Extinction rate of a population with splitting, hopping and gap filling

Each site of an infinite chain is empty (0) or holds a particle (1). Strings of adjacent sites change as follows:
1 → 0 at rate 1
010 → 101 at rate 0.25
10 → 01 and 01 → 10 at rate 2 each
101 → 111 at rate 0.5
Bound the gap α above the empty state: the supremum of the rates at which the mean particle number decays exponentially from every finite start.

Bounds are rounded outwards (lower ones down, upper ones up). Percentages come from the printed bounds.

Let [w] count the occurrences of a pattern w, with * for any site, and let a prime denote the expected rate of change. Empty sites can be eliminated, as in [10] = [1] − [11]. Then
[1]′ = −0.75[1] − 0.5[11] + 0.5[1*1] − 0.25[111]
[11]′ = −6[11] + 5.5[1*1] − 1.5[111] − 0.25[1*11] − 0.25[11*1] + 0.5[1111]

Lower bounds. These equations need not close. It is enough to find a combination F, at least a multiple of the particle number, with F′ ≤ −γF in every finite configuration; then α ≥ γ.
- F = [1] has F′ = −0.75[1] − 0.5[11] + 0.5[1*1] − 0.25[111]. On the configurations 1, 11, 101, 111, 1001, 1011, 1101, 1111, −F′/F is 0.75, 1.00, 0.50, 1.00, 0.75, 0.75, 0.75, 1.00. In general −F′ − 0.25F = 0.75[11] + 0.5[001] + 0.25[011] ≥ 0, so α ≥ 0.25.
- F = 10[1] − [11] = 9[1] + [01] has F′ = −7.5[1] + [11] − 0.5[1*1] − [111] + 0.25[1*11] + 0.25[11*1] − 0.5[1111]. On the configurations 1, 11, 101, 111, 1001, 1011, 1101, 1111, −F′/F is 0.75, 0.74, 0.78, 0.79, 0.75, 0.75, 0.75, 0.81. In general −F′ − 0.73F = 0.065[1] + 0.135[010] + 1.365[111] + 0.25[0101] + 0.25[1010] ≥ 0, so α ≥ 0.73.

Upper bounds. Ending the process once its particles span more than 3 sites only speeds the decay. The shapes 1, 11, 101, 111 then have the generator G = [[−1.25,0,0.25,0], [2,−6,4,0], [2,4,−11,0.5], [0,2,1,−7]]. The vector f = (56, 49, 32, 22) has −Gf = (62, 54, 33, 24) ≤ 1.11f, so α ≤ 1.11. Widths 2, 4, 6, 9, 12 with f optimized give 1.26, 0.997, 0.867, 0.789, 0.765 (the last in 3 s).

An F with F′ ≥ −γF likewise gives α ≤ γ. Linear programs over the patterns up to each length, verified in integers, give:
length | α ≥ | α ≤ | seconds
1 | 0.250 | 1.00 | 0.2
2 | 0.738 | 0.873 | 0.2
3 | 0.7513 | 0.808 | 0.2
4 | 0.7521 | 0.780 | 0.2
5 | 0.7525 | 0.767 | 0.3
6 | 0.7527 | 0.7605 | 0.7
8 | 0.7528 | 0.7556 | 11

So 0.7528 ≤ α ≤ 0.7556, a width of 0.37% of the upper bound. Counts of single sites reach 33% of the upper bound.